A Peierls distortion of the spinless t–V model on the distorted diamond chain at n = 1/3

Spinless fermions move on an infinite one-dimensional lattice with sites A, B and C in each cell. Each cell's bonds, with the far end's cell offset in brackets, are of two types:
  α (strong sides): A–B, C–A(1), with t = 1, V = 6
  β (weak sides): A–C, B–A(1), with t = 0.7, V = 4.2
Coordination numbers are 4 for A, and 2 for B and C.

  H = Σ_bonds [−t T_ij + V n_i n_j],

with T_ij = c†_i c_j + h.c. and n_i = c†_i c_i. There are n = 1/3 fermions per site, or 1 per cell, and e is the ground-state energy per site. A static distortion multiplies t by 1 + u on A–B, and by 1 − u on C–A(1), at an elastic cost Ku² per site, with |u| ≤ 1. For which K does the minimum of Φ = e(u) + Ku² provably lie at u ≠ 0, and where?

Bounds on e, Φ and |u| are rounded outwards (lower ones down, upper ones up), and the limits on K down. Gaps come from the printed numbers.

Lower bounds come from Anderson's argument. In a symmetry-averaged state equivalent terms have equal means, so one cell of H − μ Σ n_i has the same mean as any cluster operator h with the same total coefficient for each type of term. That mean is at least the lowest level of h over all particle numbers. The equivalent sites are B ~ C. At u ≠ 0 only the symmetries that keep the distortion count, so some types split. The coefficients are optimized on the sites A0 B0 C0 A1 B1 C1, and then on A0 B0 C0 A1 B1 C1 A2 B2 C2 A3 B3 C3 A4, in 4 s a point. Sites are named by position, so B1 is site B of cell 1. Upper bounds are from matrix-product states of bond dimension up to 56. The gap between the two is given relative to the energy 1.0627 that the undistorted trial state gains over uncorrelated sites, filled at random. At u = 0 these have energy 0.7556.

At u = 0, with sites numbered from 1 as listed, the coefficients on six sites, at μ = 0.83, round to
  h = −0.36 T_12 − 1.08 T_34 − 0.56 T_45 − 0.36 T_13 − 0.79 T_24 − 0.25 T_46 + 4.04 n_1 n_2 + 2.63 n_3 n_4 + 5.33 n_4 n_5 + 3.07 n_1 n_3 + 2.64 n_2 n_4 + 2.69 n_4 n_6 − 0.46 n_1 − 0.37 n_4 − 0.55 n_2 − 0.35 n_3 − 0.3 n_5 − 0.46 n_6.
With 0, 1, 2, … fermions the lowest levels are about 0.00, −1.940, −1.938, −1.939, −1.938, 4.71, 17.91. The proved minimum gives e ≥ [−1.9403 + 0.83]/3 = −0.3701. A separate certificate, not shown, has less rounded coefficients, and its own minimum over all particle numbers gives −0.3696.

At u = 0.5, the coefficients on six sites, at μ = 0.87, round to
  h = −0.61 T_12 − 0.89 T_45 − 0.5 T_34 − 0.46 T_13 − 0.24 T_46 − 0.7 T_24 + 2.98 n_1 n_2 + 3.02 n_4 n_5 + 6 n_3 n_4 + 2.61 n_1 n_3 + 1.59 n_4 n_6 + 4.2 n_2 n_4 − 0.04 n_1 − 0.83 n_4 − 0.9 n_2 + 0.03 n_5 − 0.66 n_3 − 0.21 n_6.
The levels are about 0.00, −2.044, −2.044, −2.051, −2.047, 3.63, 17.79. The proved minimum gives e ≥ [−2.0508 + 0.87]/3 = −0.3936. A separate certificate with less rounded coefficients gives −0.3916.

The table's other lower bounds, including all those on 13 sites, come from separate certificates that are not shown. Unless stated otherwise, what follows uses the better lower bound in each row.
u | lower bound, 6 sites | lower bound, 13 sites | upper bound | gap
0 | −0.3696 | −0.3315 | −0.3071 | 2.3%
0.1 | −0.3733 | −0.3325 | – | –
0.2 | −0.3748 | −0.3353 | −0.3104 | 2.3%
0.3 | −0.3782 | −0.3402 | −0.3147 | 2.4%
0.4 | −0.3838 | −0.3469 | −0.3206 | 2.5%
0.5 | −0.3916 | −0.3555 | −0.3281 | 2.6%
0.6 | −0.4015 | −0.3661 | −0.3367 | 2.8%
0.8 | −0.4304 | −0.3934 | −0.3579 | 3.3%
1 | −0.4772 | −0.4332 | – | –

The lattice distorts if some trial state has Φ below the lower bound at u = 0:
  u = 0.2: −0.3104 is too high
  u = 0.3: −0.3147 is too high
  u = 0.4: −0.3206 is too high
  u = 0.5: −0.3281 is too high
  u = 0.6: (−0.3315 + 0.3367)/0.6² proves it for K < 0.014
  u = 0.8: (−0.3315 + 0.3579)/0.8² proves it for K < 0.041
So u ≠ 0 for every K < 0.041. The bound from six sites would prove nothing. If the trial energy at u = 0 were exact, the limit would be 0.084.

A symmetry reverses u, and e is concave in u since H is linear in it. So between grid points e lies above the chords of the lower bounds. At K = 0.033 the best trial state has Φ ≤ −0.3579 + 0.033 × 0.8² ≤ −0.3367.
range of u | slope of the chord | Φ is at least | verdict
0 to 0.1 | −0.01 | −0.3322 | excluded
0.1 to 0.2 | −0.028 | −0.3340 | excluded
0.2 to 0.3 | −0.049 | −0.3373 | possible
0.3 to 0.4 | −0.067 | −0.3417 | possible
0.4 to 0.5 | −0.086 | −0.3473 | possible
0.5 to 0.6 | −0.106 | −0.3543 | possible
0.6 to 0.8 | −0.1365 | −0.3723 | possible
0.8 to 1 | −0.199 | −0.4002 | possible
Solving for the crossings, and rounding outwards, leaves 0.28 ≤ |u| ≤ 1.

At K = 0.023, u = 0.8 gives Φ ≤ −0.3431, which leaves 0.39 ≤ |u| ≤ 1. At K = 0.07, u = 0.8 gives Φ ≤ −0.3131, which leaves every u. At K = 0.2, u = 0 gives Φ ≤ −0.3071, which leaves |u| ≤ 0.49.